Free fermions in disguise: an open chain of eight spins with multi-spin terms

Each site has a spin ½ with Pauli matrices X, Y, Z, and a string is a product of these. Enclose the lowest eigenvalue E₀ of
  (a) H = −X₁ − Z₁X₂ − Z₁Z₂X₃ − 2Z₂Z₃X₄ − Z₃Z₄X₅ − 2Z₅X₆ − Z₅Z₆X₇ − 2Z₆Z₇X₈
  (b) H = −X₁ − Z₁X₂ − Z₁Z₂X₃ − Z₂Z₃X₄ − Z₃Z₄X₅ − 2Z₅X₆ − 2Z₅Z₆X₇ − 2Z₆Z₇X₈
  (c) H = −X₁ − 3Z₁X₂ − 3Z₁Z₂X₃ − Z₂Z₃X₄ − 2Z₃Z₄X₅ − Z₅X₆ − 2Z₅Z₆X₇ − 3Z₆Z₇X₈
  (d) H = −2X₁ − Z₁X₂ − Z₁Z₂X₃ − Z₂Z₃X₄ − Z₃Z₄X₅ − 2Z₅X₆ − Z₅Z₆X₇ − 2Z₆Z₇X₈

Bounds, including intermediate ones, are rounded outwards (lower ones down, upper ones up). Percentages come from the rounded numbers as printed.

(a) A sum Σ aP of mutually anticommuting strings squares to Σ a², so it is at least −√(Σ a²). Splitting the terms into such groups,
  −X₁ − Z₁X₂ ≥ −√(1 + 1) = −√2
  −Z₁Z₂X₃ − 2Z₂Z₃X₄ − Z₃Z₄X₅ ≥ −√(1 + 4 + 1) = −√6
  −2Z₅X₆ − Z₅Z₆X₇ − 2Z₆Z₇X₈ ≥ −√(4 + 1 + 4) = −3
and E₀ ≥ −3 − √2 − √6 ≥ −6.8638.

Among earlier terms, the j-th anticommutes with just those from number k on, where k = 1, 1, 2, 3, 5, 5, 6 for j = 2 to 8. As k never falls, the anticommutation graph is a unit interval graph, with no claw and no chordless cycle beyond triangles. By the theorem of Fendley and of Elman, Chapman and Flammia, the levels are then all the sums Σ ±ε, where the 1/ε² are the roots of Q(u), the sum over commuting subsets of terms of Π(−u·coefficient²). Let Qⱼ be Q for the first j terms. A subset either omits the j-th term or omits its neighbours. From Q₀ = 1,
  Q₁ = Q₀ − uQ₀ = 1 − u
  Q₂ = Q₁ − uQ₀ = 1 − 2u
  Q₃ = Q₂ − uQ₀ = 1 − 3u
  Q₄ = Q₃ − 4uQ₁ = 1 − 7u + 4u²
  Q₅ = Q₄ − uQ₂ = 1 − 8u + 6u²
  Q₆ = Q₅ − 4uQ₄ = 1 − 12u + 34u² − 16u³
  Q₇ = Q₆ − uQ₄ = 1 − 13u + 41u² − 20u³
  Q₈ = Q₇ − 4uQ₅ = 1 − 17u + 73u² − 44u³
So x = ε² is a root of x³ − 17x² + 73x − 44:
  0.84 < ε < 0.85, where it goes from about −0.60 to 0.25
  2.43 < ε < 2.44, where it goes from about 0.20 to −0.93
  3.22 < ε < 3.23, where it goes from about −0.028 to 2.8

Hence E₀ ≥ −0.85 − 2.44 − 3.23 = −6.52 and E₀ ≤ −6.490, with a gap of at least 1.68 to the next distinct level. Numerically (uncertified) E₀ ≈ −6.4989, so the first bound was 5.6% too low.

(b) Grouping the terms,
  −X₁ − Z₁X₂ ≥ −√(1 + 1) = −√2
  −Z₁Z₂X₃ − Z₂Z₃X₄ − Z₃Z₄X₅ ≥ −√(1 + 1 + 1) = −√3
  −2Z₅X₆ − 2Z₅Z₆X₇ − 2Z₆Z₇X₈ ≥ −√(4 + 4 + 4) = −2√3
and E₀ ≥ −√2 − 3√3 ≥ −6.6104.

From Q₀ = 1,
  Q₁ = Q₀ − uQ₀ = 1 − u
  Q₂ = Q₁ − uQ₀ = 1 − 2u
  Q₃ = Q₂ − uQ₀ = 1 − 3u
  Q₄ = Q₃ − uQ₁ = 1 − 4u + u²
  Q₅ = Q₄ − uQ₂ = 1 − 5u + 3u²
  Q₆ = Q₅ − 4uQ₄ = 1 − 9u + 19u² − 4u³
  Q₇ = Q₆ − 4uQ₄ = 1 − 13u + 35u² − 8u³
  Q₈ = Q₇ − 4uQ₅ = 1 − 17u + 55u² − 20u³
So x = ε² is a root of x³ − 17x² + 55x − 20:
  0.64 < ε < 0.65, where it goes from about −0.26 to 0.28
  1.93 < ε < 1.94, where it goes from about 0.68 to −0.49
  3.58 < ε < 3.59, where it goes from about −2.3 to 5.8

Hence E₀ ≥ −0.65 − 1.94 − 3.59 = −6.18 and E₀ ≤ −6.150, with a gap of at least 1.28 to the next distinct level. Numerically E₀ ≈ −6.1635, so the first bound was 7.3% too low.

(c) Grouping the terms,
  −X₁ − 3Z₁X₂ − 3Z₁Z₂X₃ ≥ −√(1 + 9 + 9) = −√19
  −Z₂Z₃X₄ − 2Z₃Z₄X₅ ≥ −√(1 + 4) = −√5
  −Z₅X₆ − 2Z₅Z₆X₇ − 3Z₆Z₇X₈ ≥ −√(1 + 4 + 9) = −√14
and E₀ ≥ −√5 − √14 − √19 ≥ −10.3367.

From Q₀ = 1,
  Q₁ = Q₀ − uQ₀ = 1 − u
  Q₂ = Q₁ − 9uQ₀ = 1 − 10u
  Q₃ = Q₂ − 9uQ₀ = 1 − 19u
  Q₄ = Q₃ − uQ₁ = 1 − 20u + u²
  Q₅ = Q₄ − 4uQ₂ = 1 − 24u + 41u²
  Q₆ = Q₅ − uQ₄ = 1 − 25u + 61u² − u³
  Q₇ = Q₆ − 4uQ₄ = 1 − 29u + 141u² − 5u³
  Q₈ = Q₇ − 9uQ₅ = 1 − 38u + 357u² − 374u³
So x = ε² is a root of x³ − 38x² + 357x − 374:
  1.09 < ε < 1.1, where it goes from about −1.8 to 4.1
  3.65 < ε < 3.66, where it goes from about 2.1 to −6.8
  4.84 < ε < 4.85, where it goes from about −8.9 to 13

Hence E₀ ≥ −1.1 − 3.66 − 4.85 = −9.61 and E₀ ≤ −9.580, with a gap of at least 2.18 to the next distinct level. Numerically E₀ ≈ −9.5896, so the first bound was 7.8% too low.

(d) Grouping the terms,
  −2X₁ − Z₁X₂ − Z₁Z₂X₃ ≥ −√(4 + 1 + 1) = −√6
  −Z₂Z₃X₄ − Z₃Z₄X₅ ≥ −√(1 + 1) = −√2
  −2Z₅X₆ − Z₅Z₆X₇ − 2Z₆Z₇X₈ ≥ −√(4 + 1 + 4) = −3
and E₀ ≥ −3 − √2 − √6 ≥ −6.8638.

From Q₀ = 1,
  Q₁ = Q₀ − 4uQ₀ = 1 − 4u
  Q₂ = Q₁ − uQ₀ = 1 − 5u
  Q₃ = Q₂ − uQ₀ = 1 − 6u
  Q₄ = Q₃ − uQ₁ = 1 − 7u + 4u²
  Q₅ = Q₄ − uQ₂ = 1 − 8u + 9u²
  Q₆ = Q₅ − 4uQ₄ = 1 − 12u + 37u² − 16u³
  Q₇ = Q₆ − uQ₄ = 1 − 13u + 44u² − 20u³
  Q₈ = Q₇ − 4uQ₅ = 1 − 17u + 76u² − 56u³
So x = ε² is a root of x³ − 17x² + 76x − 56:
  0.95 < ε < 0.96, where it goes from about −0.52 to 0.39
  2.49 < ε < 2.5, where it goes from about 0.046 to −0.92
  3.14 < ε < 3.15, where it goes from about −0.80 to 1.3

Hence E₀ ≥ −0.96 − 2.5 − 3.15 = −6.61 and E₀ ≤ −6.580, with a gap of at least 1.9 to the next distinct level. Numerically E₀ ≈ −6.5901, so the first bound was 4.2% too low.